The magnetization curve of the spin-(3/2, ½) XXZ chain with single-ion anisotropy

Each cell n ∈ ℤ has spins aₙ and bₙ of lengths 3/2 and ½ (ħ = 1), and

H = H₀ − h Sᶻ_total, with H₀ = Σₙ [aˣₙbˣₙ + aʸₙbʸₙ + bˣₙaˣₙ₊₁ + bʸₙaʸₙ₊₁ + 2 (aᶻₙbᶻₙ + bᶻₙaᶻₙ₊₁) − 0.25 (aᶻₙ)²].

Bound M, the ground state's Sᶻ per cell, for h ≥ 0.

Bounds on energies, M and h are rounded outwards (lower ones down, upper ones up). Widths come from the printed bounds.

Let e(h) be the ground-state energy per cell. At h = 5.4, the translates of

K = aˣ₂bˣ₂ + aʸ₂bʸ₂ + bˣ₁aˣ₂ + bʸ₁aʸ₂ + 0.6 aᶻ₁bᶻ₁ + 1.4 aᶻ₂bᶻ₂ + 2 bᶻ₁aᶻ₂ + 0.1 (aᶻ₁)² − 0.35 (aᶻ₂)² − 0.1 aᶻ₁ − 5.3 aᶻ₂ − 3.2 bᶻ₁ − 2.2 bᶻ₂

add up to H. The lowest sectors of K begin at −9.061 for total Sᶻ = 0 (14 states), −9.094 for 1 (12), −9.200 for 2 (8) and −9.23304 for 3 (4). So e(5.4) ≥ −9.234.

Below, L ≤ e comes in the same way from clusters of up to seven spins, with the best added operator that cancels between translates. These are separate certificates, which are not printed, and L(5.4) = −9.19055 improves on the bound from K. A matrix-product state with ⟨H₀⟩ ≤ ε and magnetization m (both rounded safely) gives e ≤ U = ε − hm, rounded up. Reversing all spins shows that M ≥ 0 for h > 0. A ground state at h is a trial state at h′, so (h′ − h)M ≤ U(h) − L(h′), and the best h′ on each side gives the last column. A cluster certificate proves M = 2 for h > 6.590.

h | ε | m | U | L | proved M
0 | −3.79053 | 1 | −3.79053 | −3.79055 | within ±1.01
0.6 | −3.79053 | 1 | −4.39053 | −4.39055 | 0.99996 to 1.00001
1.2 | −3.79053 | 1 | −4.99053 | −4.99055 | 0.99998 to 1.00001
1.8 | −3.79053 | 1 | −5.59053 | −5.59055 | 0.99998 to 1.00001
2.4 | −3.79053 | 1 | −6.19053 | −6.19055 | 0.99999 to 1.00001
3 | −3.79053 | 1 | −6.79053 | −6.79055 | 0.99999 to 1.00001
3.6 | −3.79053 | 1 | −7.39053 | −7.39055 | 0.99999 to 1.00002
4.2 | −3.79053 | 1 | −7.99053 | −7.99055 | 0.99999 to 1.00002
4.8 | −3.79053 | 1 | −8.59053 | −8.59055 | 0.99999 to 1.00004
5.4 | −3.79053 | 1 | −9.19053 | −9.19055 | 0.999 to 1.066
6 | −2.0335 | 1.2979 | −9.8209 | −9.8301 | 1.05 to 1.57
6.6 | 2.4375 | 2 | −10.7625 | −10.7625 | 2

The trial energy −3.79053 − h exceeds L(0) by at most 0.00002 and L(5.4) by at most 0.00002, so 1 − 0.00002/h ≤ M ≤ 1 + 0.00002/(5.4 − h) in between. For 1.35 ≤ h ≤ 4.05, this keeps M within 0.99998 to 1.00002, where 1 is 1/2 of saturation. The trial state at h = 0 has, averaged over n, ⟨aᶻₙ⟩ = 1.465, ⟨bᶻₙ⟩ = −0.465, ⟨aˣₙbˣₙ + aʸₙbʸₙ⟩ = −0.225, ⟨bˣₙaˣₙ₊₁ + bʸₙaʸₙ₊₁⟩ = −0.225, ⟨aᶻₙbᶻₙ⟩ = −0.699, ⟨bᶻₙaᶻₙ₊₁⟩ = −0.699 and ⟨(aᶻₙ)²⟩ = 2.182.

At h = 3, the rows 0 and 5.4 give (−3.79055 + 6.79053)/3 ≤ M ≤ (−6.79053 + 9.19055)/2.4. That interval depends on the cluster (a run of sites in the order a₁, b₁, a₂, …) as follows. The row a₁…b₂ beats the −9.234 of K on the same cluster, because K has only simple weights and no other added operator.

best of up to three clusters of each length, by the sum of both L | L(0) | L(5.4) | M(3) | width, as a part of saturation | time
b₁a₂b₂ | −4.02 | −9.205 | 0.923 to 1.007 | 4.2% | 0.09 s
a₁…b₂ | −3.7959 | −9.1959 | 0.9982 to 1.0023 | 0.21% | 0.2 s
b₁…b₃ | −3.79108 | −9.19107 | 0.99981 to 1.00023 | 0.021% | 0.4 s
a₁…b₃ | −3.79072 | −9.19072 | 0.99993 to 1.00008 | 0.0075% | 1 s
first table (up to 7 spins) | −3.79055 | −9.19055 | 0.99999 to 1.00001 | 0.0010% | 8 s

The rounded table can't prove an exactly flat plateau, but it limits how wide one can be. A state of magnetization M has ⟨H₀⟩ ≥ L + hM for every row of the first table. To be a ground state it must lie at or below every trial energy, which is possible only between the fields listed here for chosen values of M.

M | ⟨H₀⟩ ≥ | lowest h | highest h
0 | −3.79055 | 0 | (−3.79053 + 3.79055)/1 ≤ 0.01
1 | −3.79055 | 0 | (−2.0335 + 3.79055)/(1.2979 − 1) ≤ 5.90